The order of the low levels of CB⁹⁺ at R = 0.3 bohr

Two electrons move in the continuum around fixed nuclei: C and B are a distance R apart, where R = 0.3. In atomic units Ĥ = h₁ + h₂ + 1/r₁₂, with h = −∇²/2 − 6/r_C − 5/r_B. Energies omit the nuclear repulsion, 30/0.3 = 100. The point group is C∞v, of whose rotations about the z axis only multiples of 45° are used to sort the states. Levels are numbered 1¹Σ⁺, 2¹Σ⁺, … in each sector. How much of their order can be proved?

Bounds are rounded outwards (lower ones down, upper ones up). Gaps come from the printed numbers.

The states of h below −5.1 are counted by the eigenvalues above 1 of its Birman–Schwinger kernel. Expanding that in 1300 Sturmians, with a bound on the rest, shows that eigenvalue number 15 is at most 0.904, so there are only 14: 6×σ + 3×π + δ. Gaussian orbitals |i⟩ approximate those, and 3×π + 3×σ + δ more allow for correlation. Bounds on their residuals prove h ≥ Σ eᵢ|i⟩⟨i| − 5.1(1 − P), where P projects on all 25. These are the main ones used below, with their radius about the centre of charge, their mean inverse distance from each kind of centre (which shows where they sit) and their e:

orbital | √⟨r²⟩ | ⟨1/r_C⟩ | ⟨1/r_B⟩ | e
1σ | 0.255 | 5.75 | 4.70 | −36.571
2σ | 0.405 | 3.75 | 4.12 | −19.225
1π | 0.564 | 2.27 | 2.21 | −13.469
3σ | 0.769 | 1.91 | 1.75 | −11.526
4σ | 1.1 | 1.41 | 1.48 | −7.623
5σ | 0.97 | 1.32 | 1.33 | −6.985
2π | 1.0 | 1.25 | 1.26 | −6.821
1δ | 1.1 | 1.16 | 1.15 | −6.519
3π | 1.3 | 1.08 | 1.06 | −6.229

Without repulsion a configuration has its bare energy, the sum of its e. A state with an electron outside P is only known to lie above −36.571 − 5.1 = −41.671, a ceiling on every bound from these orbitals. Bazley's projection restores part of the repulsion: by Cauchy–Schwarz, 1/r₁₂ is at least the operator that is (Q r₁₂ Q)⁻¹ on a set Q of configurations and 0 elsewhere, so that replacement lowers every level. Here Q holds all 625 products, and the true Ĥ in the same space gives upper bounds (11 s). Each gap is relative to the level's distance below the one-electron ion at −36.569.

level | leading configuration (uncertified) | its bare energy | lower | upper | gap
1¹Σ⁺ | (1σ)² over 99% | −36.571 − 36.571 = −73.142 | −69.469 | −69.185 | 0.87%
1³Σ⁺ | 1σ 2σ over 99% | −36.571 − 19.225 = −55.796 | −53.534 | −53.480 | 0.32%
2¹Σ⁺ | 1σ 2σ 99% | −36.571 − 19.225 = −55.796 | −52.537 | −52.215 | 2.1%
1³Π | 1σ 1π over 99% | −36.571 − 13.469 = −50.040 | −48.130 | −48.100 | 0.26%
1¹Π | 1σ 1π 98% | −36.571 − 13.469 = −50.040 | −47.821 | −47.724 | 0.87%
2³Σ⁺ | 1σ 3σ over 99% | −36.571 − 11.526 = −48.097 | −46.615 | −46.591 | 0.24%
3¹Σ⁺ | 1σ 3σ 98% | −36.571 − 11.526 = −48.097 | −46.402 | −46.306 | 0.99%
3³Σ⁺ | 1σ 4σ over 99% | −36.571 − 7.623 = −44.194 | −43.085 | −43.020 | 1.0%
4¹Σ⁺ | 1σ 4σ 99% | −36.571 − 7.623 = −44.194 | −42.967 | −42.821 | 2.3%
4³Σ⁺ | 1σ 5σ over 99% | −36.571 − 6.985 = −43.556 | −42.385 | −42.287 | 1.7%
5¹Σ⁺ | 1σ 5σ over 99% | −36.571 − 6.985 = −43.556 | −42.368 | −42.261 | 1.9%
2³Π | 1σ 2π over 99% | −36.571 − 6.821 = −43.392 | −42.255 | −42.176 | 1.4%
2¹Π | 1σ 2π over 99% | −36.571 − 6.821 = −43.392 | −42.243 | −42.156 | 1.6%
1³Δ | 1σ 1δ over 99% | −36.571 − 6.519 = −43.090 | −42.017 | −41.951 | 1.2%
1¹Δ | 1σ 1δ over 99% | −36.571 − 6.519 = −43.090 | −42.009 | −41.940 | 1.3%
3³Π | 1σ 3π 99% | −36.571 − 6.229 = −42.800 | −41.840 | −41.808 | 0.61%
3¹Π | 1σ 3π 98% | −36.571 − 6.229 = −42.800 | −41.768 | −41.704 | 1.2%

The same calculation puts every other level at −41.671 or above, so exactly 5·1 + 4·2 + 4·3 + 4·6 = 49 states lie lower, counting each level's spin and spatial degeneracy. The proved order is 1¹Σ⁺ < 1³Σ⁺ < 2¹Σ⁺ < 1³Π < 1¹Π < 2³Σ⁺ < 3¹Σ⁺ < 3³Σ⁺ < 4¹Σ⁺ < {4³Σ⁺, 5¹Σ⁺} < {2³Π, 2¹Π} < {1³Δ, 1¹Δ} < 3³Π < 3¹Π, with overlapping enclosures in braces.

Separate Temple–Lehmann bounds with correlated Gaussians narrow 1¹Σ⁺ to [−69.1948138, −69.1947887], 1³Σ⁺ to [−53.484690, −53.484420], 2¹Σ⁺ to [−52.2403, −52.2390] and 1³Π to [−48.103023, −48.102356].

Where one configuration makes up at least half of both a triplet and a singlet of the same symmetry, the best of these enclosures test Hund's rule. The means are those of the pure configuration in each spin:

configuration | levels | ⟨r₁₂⟩ | ⟨1/r₁₂⟩ | singlet − triplet | lower level
1σ 2σ | 1³Σ⁺, 2¹Σ⁺ | 0.499, 0.373 | 2.34, 3.73 | [1.244120, 1.245690] | triplet
1σ 1π | 1³Π, 1¹Π | 0.598, 0.541 | 1.98, 2.43 | [0.281356, 0.379023] | triplet
1σ 3σ | 2³Σ⁺, 3¹Σ⁺ | 0.759, 0.746 | 1.53, 1.85 | [0.189, 0.309] | triplet
1σ 4σ | 3³Σ⁺, 4¹Σ⁺ | 1.04, 1.03 | 1.18, 1.35 | [0.053, 0.264] | triplet
1σ 5σ | 4³Σ⁺, 5¹Σ⁺ | 0.936, 0.933 | 1.28, 1.32 | [−0.081, 0.124] | undecided
1σ 2π | 2³Π, 2¹Π | 0.966, 0.964 | 1.23, 1.26 | [−0.067, 0.099] | undecided
1σ 1δ | 1³Δ, 1¹Δ | 1.02, 1.02 | 1.15, 1.17 | [−0.058, 0.077] | undecided
1σ 3π | 3³Π, 3¹Π | 1.26, 1.25 | 1.00, 1.11 | [0.040, 0.136] | triplet